Orientation of ClCCCN in 2 kV/cm

Treat ClCCCN as a rigid linear rotor with B = 1.368 GHz. A static field of 2 kV/cm acts on its dipole of 4.09 D (B3LYP/def2-SVPD). The coupling is 0.5034 GHz per D·kV/cm. In units of B, rounded, with constants dropped and nuclear spin ignored,

H = J² − 3.01 cos θ,

where θ is the angle between axis and field. The angular momentum J has projection M = 0 on the field. Bound the lowest energy E in this sector, and its ⟨cos θ⟩. All claims are about this model, not about experiment.

Bounds, including derived ones and the tabulated min U and max U, are rounded outwards (lower ones down, upper ones up). Slacks come from the printed numbers.

Put c = cos θ and write the state's θ dependence as f(c). Then H takes f to −(1 − c²)f″ + 2cf′ + (−3.01c)f. Dropping the derivatives gives E ≥ −3.01, from c = 1. The field-free state f = 1 has ⟨c⟩ = 0 and ⟨c²⟩ = 1/3, so E ≤ 0.000.

For f = exp(∫W dc) the local energy is

U = −3.01c + 2cW − (1 − c²)(W′ + W²),

and Barta's inequalities put E between its least and greatest values on [−1, 1]. The least is concave in W, so finding a good polynomial W is a convex problem.

W = 0.95 gives U = −0.9025 − 1.11c + 0.9025c², with minimum −1.244 at c = 0.61.

W = 1.137 − 0.198c gives U ≈ −1.09477 − 0.28575c + 0.65957c² − 0.45025c³ + 0.0392c⁴, with minima −1.1330 at c = 0.31 and −1.1320 at c = 1.

W = 1.1986 − 0.329c + 0.086c² gives U ≈ −1.107642 + 0.003879c + 0.135242c² − 0.388091c³ + 0.307004c⁴ − 0.056588c⁵ + 0.007396c⁶, with minima −1.10767 at c = −0.01 and −1.10755 at c = 0.79.

In the table, Ritz's upper bound uses a polynomial f of one degree more than W. Degree 25 gives E ≤ −1.09847582, which is 1.10 below the field-free state's energy. Slack is the distance from min U up to that bound, relative to 1.10. The moments are those of the dual optimum, an uncertified distribution on the lowest points of U.

degree of W | min U | slack | max U | Ritz | ⟨c⟩ | ⟨c²⟩ | time
0 | −1.25 | 14% | 1.2 | −1.005 | 0.605 | 0.366 | 30 ms
1 | −1.134 | 3.2% | 0.4 | −1.0959 | 0.585 | 0.456 | 50 ms
2 | −1.1077 | 0.84% | −0.21 | −1.098454 | 0.582 | 0.469 | 70 ms
3 | −1.1018 | 0.30% | −0.55 | −1.09847575 | 0.582 | 0.473 | 90 ms
5 | −1.09891 | 0.039% | −0.94 | −1.09847582 | 0.581 | 0.474 | 200 ms
7 | −1.098533 | 0.0052% | −1.066 | −1.09847582 | 0.581 | 0.475 | 200 ms
10 | −1.0984782 | 0.00022% | −1.0965 | −1.09847582 | 0.581 | 0.475 | 500 ms

The state of degree 25 has ⟨c⟩ = 0.581 and ⟨c²⟩ = 0.475. Altogether −1.0984782 ≤ E ≤ −1.09847582, or about −1.503 GHz for ClCCCN. Ritz's bound is at least as close as Barta's in every row. The constant W = 3.01/2 would make U flat, and the bound exact, if the cos²θ coupling were W² ≈ 2.27 in place of 0.

E is concave in the coupling x = 3.01 of cos θ, with slope −⟨cos θ⟩. Lower bounds on either side (each from its own W), with the Ritz bound at x (rounded up), therefore enclose the slope. W of degree 0 gives E ≥ −0.68 at x = 2.01 and E ≥ −1.88 at 4.01, so (−0.68 + 1.09)/1 ≤ ⟨cos θ⟩ ≤ (−1.09 + 1.88)/1, or 0.41 ≤ ⟨cos θ⟩ ≤ 0.79. W of degree 1 gives E ≥ −0.59 at x = 2.01 and E ≥ −1.75 at 4.01, so (−0.59 + 1.09)/1 ≤ ⟨cos θ⟩ ≤ (−1.09 + 1.75)/1, or 0.50 ≤ ⟨cos θ⟩ ≤ 0.66. W of degree 10 gives E ≥ −1.092672 at x = 3 and E ≥ −1.104292 at 3.02, so (−1.092672 + 1.098475)/0.01 ≤ ⟨cos θ⟩ ≤ (−1.098475 + 1.104292)/0.01, or 0.5803 ≤ ⟨cos θ⟩ ≤ 0.5817. The mean dipole of ClCCCN along the field is between 2.3734 and 2.3792 D.

Gaps and ratios use the printed bounds unless stated. Intermediate decimals and uncertified values are each rounded from full precision. The final lower bound is the table's at degree 10.